Using the spin of an open shell in a 2-RDM bound: 8 electrons in 6 orbitals of SCl⁺ at 1.90 Å

SCl⁺, with its nuclei 1.90 Å apart along z. We keep 8 electrons in 6 localized ROHF/cc-pVDZ orbitals of the triplet, and freeze the other 24. Filled in the mean field: 1 = σ(S–Cl), 2 = πx(S–Cl), 3 = πy(S–Cl). Half filled: 4 = πx*(S–Cl), 5 = πy*(S–Cl). Empty: 6 = σ*(S–Cl).

H = Σ h_pq E_pq + ½ Σ (pq|rs)(E_pq E_rs − δ_qr E_ps), where E_pq = a_p†a_q + b_p†b_q, and a and b annihilate up and down electrons. Our bounds are for this finite model, defined by these rounded integrals, with h_pq = h_qp, (pq|rs) = (qp|rs) = (rs|pq) and all others zero. All energies are in millihartree.
h11 = −4233, h22 = −3565, h33 = −3565, h44 = −3057, h55 = −3057, h66 = −3191, h16 = 187, h24 = 65, h35 = 65
(11|11) = 621, (11|22) = 442, (11|33) = 442, (11|44) = 386, (11|55) = 386, (11|66) = 478, (22|22) = 483, (22|33) = 435, (22|44) = 313, (22|55) = 297, (22|66) = 385, (33|33) = 483, (33|44) = 297, (33|55) = 313, (33|66) = 385, (44|44) = 454, (44|55) = 407, (44|66) = 373, (55|55) = 454, (55|66) = 373, (66|66) = 428
(12|12) = 37, (13|13) = 37, (14|14) = 12, (15|15) = 12, (16|16) = 108, (23|23) = 24, (24|24) = 60, (25|25) = 6, (26|26) = 19, (34|34) = 6, (35|35) = 60, (36|36) = 19, (45|45) = 23, (46|46) = 21, (56|56) = 21
(11|16) = −22, (22|16) = −76, (22|24) = −67, (22|35) = −54, (33|16) = −76, (33|24) = −54, (33|35) = −67, (44|16) = 62, (44|24) = 62, (44|35) = 49, (55|16) = 62, (55|24) = 49, (55|35) = 62, (66|16) = −6, (66|24) = 2, (66|35) = 2
(12|14) = 7, (12|26) = −14, (12|46) = 18, (13|15) = 7, (13|36) = −14, (13|56) = 18, (14|26) = 9, (14|46) = 12, (15|36) = 9, (15|56) = 12, (16|24) = 62, (16|35) = 62, (23|25) = −7, (23|34) = −7, (23|45) = 8, (24|35) = 48, (25|34) = 6, (25|45) = 6, (26|46) = 1, (34|45) = 6, (36|56) = 1

How cheaply can we narrow the window on the energy E of the lowest triplet, and how much comes from its spin alone? The variational 2-RDM (two-electron reduced density matrix) lower bound, or bootstrap, is a semidefinite program. Its unknowns are the one- and two-body moments (expectation values), and it minimizes ⟨H⟩ under conditions that the true state meets. The moments that it finds, the minimizer, need not be those of any state. They can be taken real, and averaged over spin rotations and the changes of orbitals' signs that leave H unchanged. For an open shell, averaging over rotations makes the program smaller but the bound weaker. We start with the sum rules ⟨N⟩ = 8, ⟨E_pq N⟩ = 8⟨E_pq⟩ and ⟨S²⟩ = 2, and with ⟨O†O⟩ ≥ 0 for every O that removes two electrons (the P condition), adds two (Q) or moves one (G). Our plan from the start is to take the state with Sz = S in place of the average over rotations. In the first step we compare that with some cheap conditions, and then we set a target for the gap. At each later step we try further conditions, going on to larger ones, up to a limit, if none gains much. We shortlist them by their results, and from that list keep the cheapest that meets the target, or else the cheapest that gains at least half as much as the best.

For orbital 1, say, α1 = a1†a1, β1 = b1†b1, α1′ = 1 − α1, n1 = E11, m1 = 2 − n1, q1 = n1 − 1, S1 is its spin, and z1 and d1 project on zero and double occupation. A configuration lists the number of electrons in each orbital. The upper bound comes from a trial state, here the lowest triplet eigenvector, at −17985.069. Its main configurations, with their weights rounded down, are 222110 97.1%, 112211 0.57%, 121121 0.57%, 022112 0.42%, 211220 0.40%, 212210 0.29%. Numbers are computed in floating point unless they are called proved. Proved bounds are rounded outwards. Unproved energies and gains can be off by 1 in their last digit, as we round them so that they add up. Working uses the printed numbers, an expectation value given without working uses the unrounded moments, and a 0 may be a small number rounded.

Step 1. P, Q and G give −17987.748, which leaves a gap of 2.679. We show a few of the moments, rounded, in units of 10⁻⁴. We mostly pick ones that differ a lot from the trial state's, or that a test below depends on.
moment | meaning | trial state | minimizer
d6 | σ*(S–Cl) doubly occupied | 53 | 98
n6 | electrons in σ*(S–Cl) | 238 | 304
m1n6 | holes in σ(S–Cl) times electrons in σ*(S–Cl) | 305 | 403
S1·S4 | spin correlation of σ(S–Cl) and πx*(S–Cl) | −2 | 19
E61 | an electron from σ(S–Cl) to σ*(S–Cl) | −260 | −270
E61² | a pair from σ(S–Cl) to σ*(S–Cl) | −1282 | −1435
E41E64 | electrons from σ(S–Cl) to πx*(S–Cl) and from πx*(S–Cl) to σ*(S–Cl) | −214 | −546
Against the trial state, the minimizer changes the terms of H that move no electrons by +3.72. Among the others, it saves most on moving a pair from σ(S–Cl) to σ*(S–Cl) (−1.65), then an electron from σ(S–Cl) to σ*(S–Cl) (−1.47), then two electrons from πx(S–Cl) and πy(S–Cl) to πx*(S–Cl) and πy*(S–Cl) (−1.05).

To find the numbered tests, we scan thousands of simple inequalities at the minimizer, and pick a few that it breaks, favouring short ones with a large estimated gain.

Erdahl's T2 condition is ⟨O†O + OO†⟩ ≥ 0 for any sum O of products of a creator followed by two annihilators. The three-body terms cancel.
(1) This tests the amplitude for moving an electron from σ(S–Cl) to σ*(S–Cl) with the T2 operators u = a4†a1a6, v = b4†a1b1 and w = b4†a6b6, writing (u,v) for ⟨u†v + vu†⟩.
(u,u) = ⟨α1α4′α6 + α1′α4α6′⟩ = ⟨¼ m1 + ¼ n6 + ¼ m1q4 − ¼ m1n6 − ¼ q4n6 − ⅓ S1·S4 + ⅓ S1·S6 − ⅓ S4·S6⟩ = ¼(242) + ¼(304) + ¼(41) − ¼(403) − ¼(69) − ⅓(19) + ⅓(−61) − ⅓(−20) = 8.75
(v,v) = ⟨α1β1β4′ + α1′β1′β4⟩ = ⟨½ − ½ m1 − ½ q4 + z1 + ½ m1q4⟩ = 5000 − ½(242) − ½(130) + 53 + ½(41) = 4887.5
(w,w) = ⟨β4′α6β6 + β4α6′β6′⟩ = ⟨½ + ½ q4 − ½ n6 + d6 − ½ q4n6⟩ = 5000 + ½(130) − ½(304) + 98 − ½(69) = 4976.5
(u,v) = ⟨a6†b4†b1a4⟩ = ⟨⅙ E61 + ⅙ E61q4 + ⅓ E41E64⟩ = ⅙(−270) + ⅙(−70) + ⅓(−546) ≈ −239
(u,w) = ⟨−a4†b6†b4a1⟩ = ⟨−⅙ E61 − ⅙ E61q4 − ⅓ E41E64⟩ = −⅙(−270) − ⅙(−70) − ⅓(−546) ≈ 239
(v,w) = ⟨a6†b6†b1a1⟩ = ⟨½ E61²⟩ = ½(−1435) = −717.5
For O = 20u + v − w, (O,O) = 400(8.75) + 4887.5 + 4976.5 + 40(−239) − 40(239) − 2(−717.5) = −4321, which is impossible. The trial state gives 6005.

T1 is like T2, but for products of three annihilators. Braces limit O to some orbitals. Three sets in braces give the orbitals for each of O's three factors. Doublet or quartet limits O to that spin. We can ask that a few orbitals have a positive reduced density matrix, with only the electron numbers and spins that the other orbitals can complete. Its higher moments are new unknowns, shared with any other condition on those orbitals.
A condition's cost is its number of Lagrange multipliers: one for an equation or inequality, and r(r + 1)/2 for each spin block with r rows, which makes 2034 for P, Q and G. Its least eigenvalue is that of its matrix at the current minimizer, in the moments' units, with a row for each distinct product of operators. Its gain is the rise in the bound when we add it and solve again. A density matrix has a row for each allowed state. Higher moments are chosen to make the least eigenvalue as large as possible, even where kept conditions share them.
Instead of averaging over rotations, we can take the member |ψ⟩ of the multiplet with Sz = S. Its up and down moments are then separate unknowns, the sum rules say that N↑ − 5, N↓ − 3 and S₊ = Σ a_p†b_p annihilate it, and each block has one change in Sz instead of one spin.
To search for good orbitals for a type of condition, we estimate the gains of many choices, solve with up to three of the most promising, and list the best. Other candidates may just take the orbitals of a numbered test. In all we solve with 10 conditions, and list 7.
condition | cost | least eigenvalue | gain
(1) with any coefficients | 6 | −11 | 0.080
quartet T1 | 210 | 8.6 | 0.000
T2 on {1,4,6} | 423 | −24 | 0.318
density matrix of {1,4,5,6} | 426 | −1.8 | 1.256
T1 on {1,3,4,5,6} | 875 | −25 | 0.231
T1 on {1,6}{1,2,3,4,5}{2,3,4,5,6} | 1411 | −35 | 0.480
P, Q and G for Sz = S | 5772 | – | 2.245
Taking Sz = S gains most in this table, but we put a low cap on the others' cost. Adding all of T1 instead would gain 0.497 at a cost of 2695. As planned, we take Sz = S from now on, and the gap falls to 0.434. We set a target of 0.07.

Step 2. The unit is now 10⁻⁵.
moment | meaning | trial state | minimizer
m2 | holes in πx(S–Cl) | 1400 | 1501
m1n6 | holes in σ(S–Cl) times electrons in σ*(S–Cl) | 3048 | 3205
α4 − β4 | spin density of πx*(S–Cl) | 98624 | 98517
α5 − β5 | spin density of πy*(S–Cl) | 98624 | 98517
E61² | a pair from σ(S–Cl) to σ*(S–Cl) | −12823 | −13197

The negative eigenvalues of the whole T1 matrix, over spin orbitals, add up to −856 in those units, with most weight on products of the orbitals 236 (9%), 145 (7%), 166 (6%) and 126 (5%). Those of T2 add up to −4356, led by 6†16 (2%), 2†16 (2%), 3†16 (2%) and 1†26 (2%).

(2) This tests the amplitude for moving two electrons from πx(S–Cl) and πx*(S–Cl) to σ(S–Cl) and σ*(S–Cl) with the T2 operators u = a5†b1b6, v = a5†b2b4 and w = a5†b3b5.
(u,u) = ⟨β1α5′β6 + β1′α5β6′⟩ = ⟨β6 + β1′α5 − β1′β6 − α5β6⟩ = 1119 + 1072 − 1060 − 1109 = 22
(v,v) = ⟨β2β4α5′ + β2′β4′α5⟩ = ⟨β4 − β2′β4 + β2′α5 − β4α5⟩ = 1429 − 1395 + 1404 − 1404 = 34
(w,w) = ⟨β3α5′β5 + β3′α5β5′⟩ = ⟨β5 + β3′α5 − β3′β5 − α5β5⟩ = 1429 + 1416 − 1395 − 1379 = 71
(u,v) = ⟨b1†b6†b4b2⟩ = −28
(u,w) = ⟨b1†b6†b5b3⟩ = −28
(v,w) = ⟨b3†b5†b4b2⟩ = −7
For O = 4u + 3v + 2w, (O,O) = 16(22) + 9(34) + 4(71) + 24(−28) + 16(−28) + 12(−7) = −262, which is impossible. The trial state gives 361.

Spin-resolved P, Q and G count only the part of O|ψ⟩ whose spin equals its Sz = M ≥ 0. With O′ = [S₊, O] and O″ = [S₊, O′], its squared norm is ⟨O†O⟩ − ⟨O′†O′⟩/(2M + 2) + ⟨O″†O″⟩/(2(2M + 2)(2M + 3)).
(3) O = b1†b6† leads to M = 0, and has O′ = b1†a6† + a1†b6† and O″ = 2 a1†a6†.
⟨O†O⟩ = ⟨β1′ − β1′β6⟩ = 1109 − 1060 = 49
⟨O′†O′⟩ = ⟨α1′ + β1′ − β1′α6 − α1′β6 − 2 a1†b6†b1a6⟩ = 1131 + 1109 − 561 − 454 − 2(533) = 159
⟨O″†O″⟩ = ⟨4 α1′ − 4 α1′α6⟩ = 4(1131) − 4(1131) = 0
So the part with that spin has a squared norm proportional to 12⟨O†O⟩ − 6⟨O′†O′⟩ + ⟨O″†O″⟩ = 12(49) − 6(159) + 0 = −366, which is impossible. The trial state gives 213. Mixing in 366/579 ≈ 63% of the trial state would repair it, so alone it can close at most that much of the gap.

T2′ extends T2 by letting each of its two squares add its own single annihilators, on any of the same orbitals, to O.
We solve with 13 conditions, and list 9.
condition | cost | least eigenvalue | gain
(3) alone | 1 | – | 0.030
(2) with any coefficients | 6 | −9.6 | 0.005
T2′ on {1,2} | 216 | 4.4 | 0.000
T1 on {1,2,3,6} | 620 | −38 | 0.053
T1 on {1,6}{2,4}{3,5} | 672 | −68 | 0.116
T2 on {1,2,4,6}†{4}{2,4,6} | 884 | −20 | 0.010
spin-resolved P | 906 | 0 | 0.000
spin-resolved Q | 906 | −32 | 0.063
spin-resolved G | 3960 | −95 | 0.124
We keep T1 on {1,6}{2,4}{3,5}, and the gap falls to 0.318.

Step 3. The unit is now 10⁻⁴.
moment | meaning | trial state | minimizer
m1 | holes in σ(S–Cl) | 218 | 225
n6 | electrons in σ*(S–Cl) | 238 | 247
α4 − β4 | spin density of πx*(S–Cl) | 9862 | 9856
α5 − β5 | spin density of πy*(S–Cl) | 9862 | 9856
E61² | a pair from σ(S–Cl) to σ*(S–Cl) | −1282 | −1313

The negative eigenvalues of T1 add up to −28, led by 166 (14%), 445 (6%), 455 (6%) and 245 (6%). Those of T2 add up to −175, led by 6†16 (3%), 1†16 (3%), 2†16 (2%) and 3†16 (2%).

(4) O = 2 b1†b6† + b3†b5† leads to M = 0, and has O′ = b3†a5† + a3†b5† + 2 b1†a6† + 2 a1†b6† and O″ = 2 a3†a5† + 4 a1†a6†.
⟨O†O⟩ = ⟨4 β1′ + β3′ − 4 β1′β6 − β3′β5 + 4 b1†b6†b5b3⟩ = 4(111) + 139 − 4(105) − 135 + 4(−4) = 12
⟨O′†O′⟩ = ⟨4 α1′ + 4 β1′ + α3′ + β3′ − 4 β1′α6 − 4 α1′β6 − 8 a1†b6†b1a6 − β3′α5 − α3′β5 − 2 a3†b5†b3a5 − 4 a6†b1†b5a3 + 4 a6†b1†b3a5 + 4 a1†b6†b5a3 − 4 a1†b6†b3a5⟩ = 4(113) + 4(111) + 6 + 139 − 4(55) − 4(45) − 8(54) − 138 − 2 − 2(0) − 4(−11) + 4(−2) + 4(−13) − 4(1) = 49
⟨O″†O″⟩ = ⟨16 α1′ + 4 α3′ − 16 α1′α6 − 4 α3′α5 + 16 a1†a6†a5a3⟩ = 16(113) + 4(6) − 16(113) − 4(6) + 16(0) = 0
So the part with that spin has a squared norm proportional to 12⟨O†O⟩ − 6⟨O′†O′⟩ + ⟨O″†O″⟩ = 12(12) − 6(49) + 0 = −150, which is impossible. The trial state gives 44. So alone it can close at most 150/194 ≈ 77% of the gap.

We solve with 24 conditions, and list 12. From a long list like this one we also drop some at random, but never the best of all.
condition | cost | least eigenvalue | gain
(4) alone | 1 | – | 0.017
T2′ on {1,2} | 216 | 0.38 | 0.000
spin-resolved P | 906 | 0 | 0.000
spin-resolved Q | 906 | −2.8 | 0.052
T1 on {1,5}{2,6}{2,3,5,6} | 1002 | −2.5 | 0.034
T2 on {3,5,6}†{1,3}{1,5} | 1020 | −1.1 | 0.005
T2 on {1,3,5,6}†{3,5,6}{3,5,6} | 2508 | −2.0 | 0.013
T1 on {1,2,3,5,6} | 2660 | −3.5 | 0.052
spin-resolved G | 3960 | −3.2 | 0.058
T2 on {1,2,4,6}†{2,4}{1,4,6} | 4580 | −2.1 | 0.017
all of T1 | 8610 | −4.0 | 0.101
T2′ on {1,3,5,6} | 9912 | −2.4 | 0.025
We keep spin-resolved Q, and the gap falls to 0.266.

Step 4.
moment | meaning | trial state | minimizer
m1 | holes in σ(S–Cl) | 218 | 225
n6 | electrons in σ*(S–Cl) | 238 | 246
α4 − β4 | spin density of πx*(S–Cl) | 9862 | 9857
α5 − β5 | spin density of πy*(S–Cl) | 9862 | 9857
E61² | a pair from σ(S–Cl) to σ*(S–Cl) | −1282 | −1315
Against the trial state, the minimizer changes the terms of H that move no electrons by +0.798. Among the others, it saves most on moving a pair from σ(S–Cl) to σ*(S–Cl) (−0.350), then two electrons from σ(S–Cl) and πx(S–Cl) to πx*(S–Cl) and σ*(S–Cl) (−0.306), then two electrons from σ(S–Cl) and πy(S–Cl) to πy*(S–Cl) and σ*(S–Cl) (−0.306).

The negative eigenvalues of T1 add up to −14, led by 166 (17%), 445 (10%), 455 (10%) and 245 (7%). Those of T2 add up to −104, led by 6†16 (3%), 1†16 (3%), 1†45 (2%) and 6†24 (2%).

We solve with 7 conditions, and list 6.
condition | cost | least eigenvalue | gain
density matrices of {1,2,4}, {1,3,5}, {2,4,6} and {3,5,6} | 464 | – | 0.023
spin-resolved P | 906 | 0 | 0.000
spin-resolved G | 3960 | −1.1 | 0.022
T2 on {1,2,4,6}†{1,6}{2,4,6} | 4580 | −0.87 | 0.004
all of T1 | 8610 | −3.3 | 0.049
T2 on {1,2,3,4,5,6}†{1,6}{1,2,3,4,5,6} | 33420 | −2.5 | 0.245
We keep T2 on {1,2,3,4,5,6}†{1,6}{1,2,3,4,5,6}, and the gap falls to 0.021.

That meets the target. All three spin-resolved conditions, in place of our additions, would leave 0.306. Leaving out each addition in turn would lose 0.001, 0.001 and 0.245. So spin-resolved Q, the costliest that the target can spare, could now be dropped, which would save 906 and leave a gap of 0.022. For comparison, P, Q and G for Sz = S would leave 0.217 with all of T1 at a cost of 8610, or 0.001 with all of T2′ at a cost of 109632.

For the conditions that we kept, the Lagrange multipliers write H as a constant plus terms with nonnegative expectation values (a sum-of-squares certificate, too long to print). Rounding them and the trial state, checking in exact arithmetic and rounding the result outwards proves −17985.090 ≤ E ≤ −17985.068.
Evaluating the certificate in the trial state shows where the remaining gap is, rounded so as to add up: 0.001 in Q, 0.004 in G, 0.001 in T1 on {1,6}{2,4}{3,5}, 0.001 in spin-resolved Q and 0.014 in T2 on {1,2,3,4,5,6}†{1,6}{1,2,3,4,5,6}. The other condition has under 0.001.